Moment hierarchy for the mixed-field Ising antiferromagnet on a six-coordinated cubic net, J = (1, 1), g = 3, h = 2

Spins 1/2 with Pauli matrices X, Y, Z sit on an infinite six-coordinated cubic net. Its 3D cell has six sites (A1 to A6), and A3(−1,−1,0) is A3 shifted by (−1,−1,0) cells. Each cell's 18 bonds form two symmetry classes:
class 1, J₁ = 1: A1–A3(−1,−1,0), A1–A3(0,−1,1), A2–A6, A2–A6(−1,−1,0), A4–A5(−1,0,0), A4–A5(−1,−1,−1) (making chains)
class 2, J₂ = 1: A1–A2, A1–A4, A1–A5(0,−1,0), A1–A6(0,0,1), A2–A3, A2–A4, A2–A5, A3–A4(0,0,−1), A3–A5, A3–A6(−1,0,0), A4–A6(−1,0,1), A5–A6(0,1,1) (making a connected net)
H = Σ J ZᵢZⱼ − h Σ Xᵢ − g Σ Zᵢ counts each bond once, with g = 3 and h = 2. Bound the ground-state energy per site, e.

Bounds and proved ranges are rounded outwards (lower ends down, upper ends up). Gaps and percentages come from the printed numbers.

Let z₁, z₂ be the means of ⟨ZZ⟩ over each class, x that of ⟨X⟩ over the sites and m that of ⟨Z⟩ over the sites. Then e = z₁ + 2z₂ − 2x − 3m. Squares give a first bound. Products are symmetrized, so that anticommuting strings cancel, and a string outside H is bounded by ±1.
Call A1 site 0 and A3(−1,−1,0), A3(0,−1,1), A2, A4, A5(0,−1,0), A6(0,0,1) sites 1 to 6, with T₁ = Z₀Z₁+Z₀Z₂, T₂ = Z₀Z₃+Z₀Z₄+Z₀Z₅+Z₀Z₆, T₃ = X₀ and T₄ = Z₀. For V = −1.58 − 0.25 T₁ − 0.22 T₂ + T₃ + 0.8 T₄,
  0 ≤ V² = 2.4964 + 0.79 T₁ + 0.6952 T₂ − 3.16 T₃ − 2.528 T₄ + 0.0625 T₁² + 0.11 T₁T₂ − 0.5 T₁T₃ − 0.4 T₁T₄ + 0.0484 T₂² − 0.44 T₂T₃ − 0.352 T₂T₄ + T₃² + 1.6 T₃T₄ + 0.64 T₄².
On average T₁ = 2z₁, T₂ = 4z₂, T₃ = x, T₄ = m, T₁² ≤ 4, T₁T₂ ≤ 8, T₁T₃ = 0, T₁T₄ = 2m, T₂² ≤ 12 + 4z₂, T₂T₃ = 0, T₂T₄ = 4m, T₃² = 1, T₃T₄ = 0 and T₄² = 1, so 1.58 z₁ + 2.9744 z₂ − 3.16 x − 4.736 m ≥ −5.8472.
Multiplying by 50/79 gives e ≥ −3.70076 + R, with the remainder R = 0.11747 z₂ − 0.00254 m (rounded away from zero). Since z₂ ≥ −1 and m ≤ 1, R ≥ −0.12001. So e ≥ −3.8208.

Any state bounds e from above. These repeat a unit along the given cell vectors, perhaps with commuting or disjoint gates on top, so that interval arithmetic can evaluate them on the infinite lattice.
optimized unit | repeated by | e ≤
18 unentangled spins | (1,1,2) (1,0,0) (0,1,−1) | −2.6570
18 spins with 54 commuting gates exp(−iθSᶻSᶻ), one a bond, in local axes | (1,1,2) (1,0,0) (0,1,−1) | −2.7591
one 15-site and one 9-site cluster | (1,2,1) (1,1,−1) (1,0,1) | −2.7066
one 15-site and one 9-site cluster joined by six 4-site gates | (1,2,1) (1,1,−1) (1,0,1) | −2.7415

The matrix ⟨P†Q⟩ over any list of operators is positive semidefinite in every state. A ground state averaged over symmetries keeps its energy, so entries can be equated under translations and 12 point operations, and many vanish or coincide by spin symmetries and time reversal. Optimizing over the remaining entries, or moments, is a semidefinite program, whose dual certificate is verified in interval arithmetic. The list is centred on A1, with 1 included, and reach is the sum of an operator's sites' distances from the centre, in bonds. For example, with A1, A3(−1,−1,0), A2, A3(0,−1,1) as sites 0 to 3, the matrix's real part includes
P \ Q | Z₀ | Z₁ | Z₂ | Z₃ | iY₀
Z₀ | 1 | z₁ | z₂ | z₁ | x
Z₁ | z₁ | 1 | ⟨Z₁Z₂⟩ | ⟨Z₁Z₃⟩ | 0
Z₂ | z₂ | ⟨Z₁Z₂⟩ | 1 | ⟨Z₂Z₃⟩ | 0
Z₃ | z₁ | ⟨Z₁Z₃⟩ | ⟨Z₂Z₃⟩ | 1 | 0
iY₀ | x | 0 | 0 | 0 | 1

rung | operators added (how many) | moments | e ≥ | relative gap to −2.7591 | uncertified z₁, z₂, x, m | seconds
1 | X, Y, Z to reach 1 (21); H's own bond strings to reach 1 (6) | 71 | −3.0060 | 8.9% | −0.40, −0.23, 0.69, 0.25 | <0.1
2 | X, Y, Z to reach 2 (99); H's own bond strings to reach 2 (8) | 508 | −2.9069 | 5.4% | −0.28, −0.17, 0.70, 0.30 | 0.2
3 | other Pauli strings on bonds to reach 1 (48) | 1283 | −2.8610 | 3.7% | −0.23, −0.14, 0.74, 0.29 | 0.8
4 | H's own bond strings to reach 4 (52); other Pauli strings on bonds to reach 2 (64) | 2633 | −2.8575 | 3.6% | −0.22, −0.14, 0.74, 0.29 | 5

Starting from rung 3's −2.8610, each group of operators is either dropped or extended by one shell, and the extensions' gains were used to choose rung 4:
operators | e ≥ if dropped | next reach (how many) | moments | e ≥ if extended
X, Y, Z | −2.9807 | not run | – | –
H's own bond strings | −2.8618 | 3 (34) | 1919 | −2.8592
other Pauli strings on bonds | −2.9069 | 2 (64) | 1595 | −2.8604
Dropping X, Y, Z costs most, 0.1197 or 117% of that rung's gap. Of the extensions that were run, that of H's own bond strings gains most, 0.0018 or 1.8% of that rung's gap.

Rung 4 raises the −3.8208 worked out above to −2.8575, with a separate certificate that isn't printed. So −2.8575 ≤ e ≤ −2.7591, which is 0.1021 to 0.2005 below the unentangled state's −2.6570. Minimizing and maximizing a mean under rung 3 and e ≤ −2.7591 bounds it too.
symmetry-averaged mean | rung 4, uncertified | best trial state | proved range
z₁ | −0.222 | −0.032 | −0.501 to 0.075
z₂ | −0.140 | −0.005 | −0.296 to 0.075
x | 0.741 | 0.877 | not run
m | 0.291 | 0.321 | 0.151 to 0.436
ZZ on A1–A3(0,−1,0) (2 steps) | 0.234 | not run | −0.175 to 0.551
ZZ on A1–A2(0,0,1) (2 steps) | 0.166 | not run | −0.073 to 0.379
ZZ on A1–A5(0,0,1) (3 steps) | −0.125 | not run | −0.450 to 0.342
ZZ on A1–A1(1,0,0) (3 steps) | −0.100 | not run | not run
ZZ on A1–A1(0,1,1) (4 steps) | 0.296 | not run | not run

At other values of h, rung 3 and a state with commuting gates, its repeating unit and angles chosen afresh for each row, give these bounds, beside the rung's uncertified means:
h | e ≥ | e ≤ | relative gap | z₁ | z₂ | x | m | ZZ on A1–A3(0,−1,0)
0.5 | −2.0725 | −2.0417 | 1.5% | −0.39 | −0.32 | 0.28 | 0.30 | 0.42
1 | −2.2600 | −2.1693 | 4.2% | −0.40 | −0.28 | 0.46 | 0.28 | 0.36
1.5 | −2.5250 | −2.3914 | 5.6% | −0.33 | −0.22 | 0.60 | 0.28 | 0.31
2.5 | −3.2566 | −3.2029 | 1.7% | −0.13 | −0.08 | 0.83 | 0.29 | 0.17
3 | −3.6867 | −3.6553 | 0.86% | −0.08 | −0.05 | 0.88 | 0.29 | 0.13
4 | −4.5925 | −4.5788 | 0.30% | −0.04 | −0.02 | 0.92 | 0.27 | 0.10